Bose–Hubbard model on the square lattice at fixed chemical potential: moment bootstrap

Each site of the infinite square lattice holds any number of bosons, n = b†b. A site has 4 neighbours.
H = −Σ_⟨ij⟩ (b_i†b_j + h.c.) + 15 Σ n_i(n_i − 1) − Σ n_i.
Bound e, the lowest energy per site over all particle numbers.

Bounds and proved ranges are rounded outwards (lower ends down, upper ends up). Gaps come from the rounded bounds.

For a first lower bound, dropping (b_i − b_j)†(b_i − b_j) ≥ 0 from every bond leaves 15n(n − 1) − 5n on each site. For n = 0, 1, 2, … this convex function starts 0, −5, 20, 75, so e ≥ −5.

Trial states give the upper bounds −1.744 from a mean-field product with ⟨n⟩ = 0.65 and |⟨b⟩| = 0.57; −1.798 from a product of clusters of 4 sites.

The bootstrap works with the moments of a large periodic lattice's ground state, which stays a ground state when averaged over the space group, complex conjugation and the global phase. Let 1 be a neighbour of site 0, and average over the choices. Then
e = −⟨n⟩ + 15⟨b†²b²⟩ − 4⟨b₀†b₁⟩.
Minimizing this under constraints that the ground state obeys gives a lower bound. For any operators O, the matrix ⟨O†O′⟩ is positive (positivity), and ⟨[H, O]⟩ = 0 (stationarity). As no O can lower the energy, the matrix G(O, O′) = ½⟨O†[H, O′] + O′†[H, O]⟩ is positive too (stability). For example,
G(b, b) = ⟨n⟩ − 30⟨b†²b²⟩ + 4⟨b₀†b₁⟩
G(b†, b†) = −1 + 59⟨n⟩ + 30⟨b†²b²⟩ − 4⟨b₀†b₁⟩
G(n, n) = 4⟨b₀†b₁⟩
G(b², b²) = −28⟨b†²b²⟩ − 60⟨b†³b³⟩ + 8⟨b₀†²b₀b₁⟩
G(b†b², b†b²) = −29⟨b†²b²⟩ − 89⟨b†³b³⟩ − 30⟨b†⁴b⁴⟩ + 8⟨b₀†²b₀b₁⟩ + 4⟨b₀†³b₀²b₁⟩
G(b†², b†²) = 56 + 472⟨n⟩ + 388⟨b†²b²⟩ + 60⟨b†³b³⟩ − 16⟨b₀†b₁⟩ − 8⟨b₀†²b₀b₁⟩
G(b, b†b²) = −29⟨b†²b²⟩ − 30⟨b†³b³⟩ + 4⟨b₀†²b₀b₁⟩

The first rung is positivity for the operators 1, b₀², b₀³, and b, b† and n on site 0 and its 4 neighbours. Later rungs add stationarity and stability, which grow with the moments in use, and these groups of operators with their adjoints (not counting any that the first rung has):
hops (8 operators): b_i†b_j, n_j on bonds at site 0
far (40 operators): b within three steps
two-step (28 operators): b_i†b_k for two-step paths that contain site 0
cubics (42 operators): b_i, n_i b_i, n_i b_j, b_i†b_j² on the hops' bonds
pairs (17 operators): b_i², b_i b_j there
quartics (25 operators): b_i†²b_i², b_i†²b_i b_j, n_i n_j there
integers: ⟨O†(n₀ − m)(n₀ − m − 1)O′⟩ is positive, for m = 0…3 and O of degree 2 or less
Each dual certificate is checked in interval arithmetic. Its residual is controlled by a priori bounds ⟨b†ᵏbᵏ⟩ ≤ 1.2, 0.20, 0.069, 0.024, … for k = 1, 2, …, which follow from G(bᵏ, bᵏ) ≥ 0.

Each row keeps the earlier constraints. Where there was a choice, the first column shows the gap that each candidate would leave, and the best was taken. Gaps to −1.798 are relative to the size of the best trial state's hopping energy, which is 1.36.
gap if added | added | moments | largest matrix | e ≥ | gap | seconds (other candidates excluded)
– | first rung | 9 | 6 | −5.001 | 236% | 0.03
– | stationarity and stability | 14 | 6 | −5.001 | 236% | 0.02
hops 104%, far 236%, two-step 153%, cubics 26%, pairs 236%, quartics 236%, integers 233%* | cubics | 56 | 26 | −2.158 | 26% | 0.05
hops 26%, far 22%, two-step 26%, pairs 25%, quartics 26%, integers 24% | far | 110 | 46 | −2.101 | 22% | 0.1
hops 22%, two-step 22%, pairs 21%, quartics 22%, integers 19% | integers | 146 | 46 | −2.059 | 19% | 0.2
hops 19%, two-step 19%, pairs 19%, quartics 19% | pairs | 169 | 46 | −2.053 | 19% | 0.4
hops 19%, two-step 19%, quartics 18% | quartics | 194 | 46 | −2.045 | 18% | 0.3
hops 16%, two-step 17% | hops | 541 | 46 | −2.015 | 16% | 1
– | two-step | 592 | 67 | −1.981 | 13% | 2
The last rung has 66 stationarity equations. Its gap is 44% without stability, 18% without quartics, 17% without hops, 16% without two-step, 16% without cubics, 15% without far, 14% without integers, 14% without stationarity and 14% without pairs. An asterisk means that the solver stalled short of the optimum, and the entry is the best that was certified with those constraints or some of them.

Some optimal moments of the first and last rungs follow. They are uncertified, and quantities at an optimum use their unrounded values. Extremizing a moment on the last rung, with the energy held below the best trial state's, proves a range for it. A dash marks a first-rung moment that isn't in e.
moment | first rung | last rung | proved range
⟨n⟩ | 1.00 | 0.68 | 0.54 to 0.84
⟨b†²b²⟩ | 0.000 | 0.017 | 0.008 to 0.022
⟨b₀†b₁⟩ | 1.000 | 0.389 | 0.310 to 0.392
⟨n₀n₁⟩ | – | 0.42 | 0.22 to 0.67
⟨b†³b³⟩ | – | 0.00013 | 0.00000 to 0.00022
At the last optimum, G(b, b†b²)² ≤ G(b, b) G(b†b², b†b²) reads 0.218² ≤ 1.72 × 0.0586. The density is strictly between 0 and 1, which excludes a Mott insulator of integer filling. Maximizing e under the same constraints, with no trial state, gives e ≤ −1.165. In all, −1.981 ≤ e ≤ −1.798. Fitted to the last rung's moments, the operator A ≈ b₀ + 4.58n₀b₀ − 0.43 Σ_j b_j + 0.12n₀ Σ_j b_j − 0.45 Σ_j n_j b_j has ⟨A†A⟩ = 0.0017 before rounding, against 0.68 for its first term alone, so its square is a nearly tight constraint.

With stationarity, stability, cubics, far and integers added, at other chemical potentials:
coefficient of Σ n | e ≥ | trial state's e | ⟨n⟩
−17/2 | −8.807 | −8.758 | 0.975 to 1.007
−16 | −16.324 | −16.258 | 0.994 to 1.020